Inner projections for two anyons with statistics parameter 1/3 in a trap, with dipolar repulsion

Two anyons in a plane gain the phase exp(iπα), α = 1/3, on exchange, and their wavefunction vanishes at contact. They have H = ½(p₁² + p₂² + r₁² + r₂²) + V in oscillator units, with V = 30/r³ at distance r. E is the lowest level with relative angular momentum 2 + α and an unexcited centre of mass.

Bounds are rounded outwards (lower ones down, upper ones up). Gaps come from the printed numbers.

Write the state as f(r) times the free r^(7/3) exp(−r²/4). On f, H = 13/3 + K + V, and means ⟨…⟩ have the weight r^(17/3) exp(−r²/2). Here Krᵏ = k rᵏ − k(k + 14/3) rᵏ⁻², so Kr = −(17/3)/r + r and Kr² = −40/3 + 2r². Its levels are 0, 2, 4, … ⟨Krᵏ⟩ = 0 and ⟨r⟩ = μ = √2 Γ(23/6)/Γ(10/3) ≈ 2.487298 give ⟨r⁻¹⟩ = (3/17)μ, ⟨r²⟩ = 20/3, ⟨r³⟩ = (23/3)μ, ⟨r⁴⟩ = 520/9, ⟨r⁵⟩ = (667/9)μ, ⟨r⁶⟩ = 16640/27 and ⟨r⁷⟩ = (23345/27)μ.

Schwarz's inequality gives V ≥ |g⟩⟨g|/⟨g²/V⟩ for any g. Choosing g = (K − ε)f makes this weaker repulsion solvable: it lifts as many of K's levels above ε as the quadratic form G = ⟨fg⟩ + ⟨g²/V⟩ has negative directions. Try f = 1, with Kf = 0 and 1/V = r³/30:
⟨r³f²⟩ = ⟨r³⟩ = (23/3)μ.
So G ≈ 0.63564ε² − ε, negative from 0 to 1.573. Hence E − 13/3 ≥ 1.573.

At ε = 1.722, one level must be lifted:
f = 1 + 0.19r − 1.2r²
g ≈ −1.07667/r + 14.278 − 0.13718r − 0.3336r² (used unrounded)
⟨fg⟩ ≈ ⟨−1.076667/r + 14.07343 + 3.86764r − 17.49326r² + 0.101232r³ + 0.40032r⁴⟩ ≈ −68.3409
⟨g²/V⟩ ≈ ⟨0.03864037r − 1.024843r² + 6.805223r³ − 0.106632r⁴ − 0.3169154r⁵ + 0.003050883r⁶ + 0.003709632r⁷⟩ ≈ 68.3127.
G ≈ −0.0282 < 0, so E − 13/3 ≥ 1.722. Bazley's projection on 1, 2, 4, 8 and 16 of K's eigenfunctions gives 1.573, 1.7224, 1.7229, 1.72388 and 1.7240956.

Building f from the first n of 1, r, r², …, with Rayleigh–Ritz in the same, encloses E − 13/3. Gaps are relative to V's shift of this level, about 1.72.
n | lower | upper | gap | time
2 | 1.66 | 1.82 | 9.3% | 9 ms
3 | 1.7224 | 1.7250 | 0.15% | 9 ms
4 | 1.72401 | 1.72415 | 0.0081% | 10 ms
6 | 1.724092 | 1.724122 | 0.0017% | 20 ms
8 | 1.7241021 | 1.7241052 | 0.00018% | 30 ms
12 | 1.724104378 | 1.724104414 | 2.1×10⁻⁶% | 60 ms
So 6.057437711 ≤ E ≤ 6.057437748.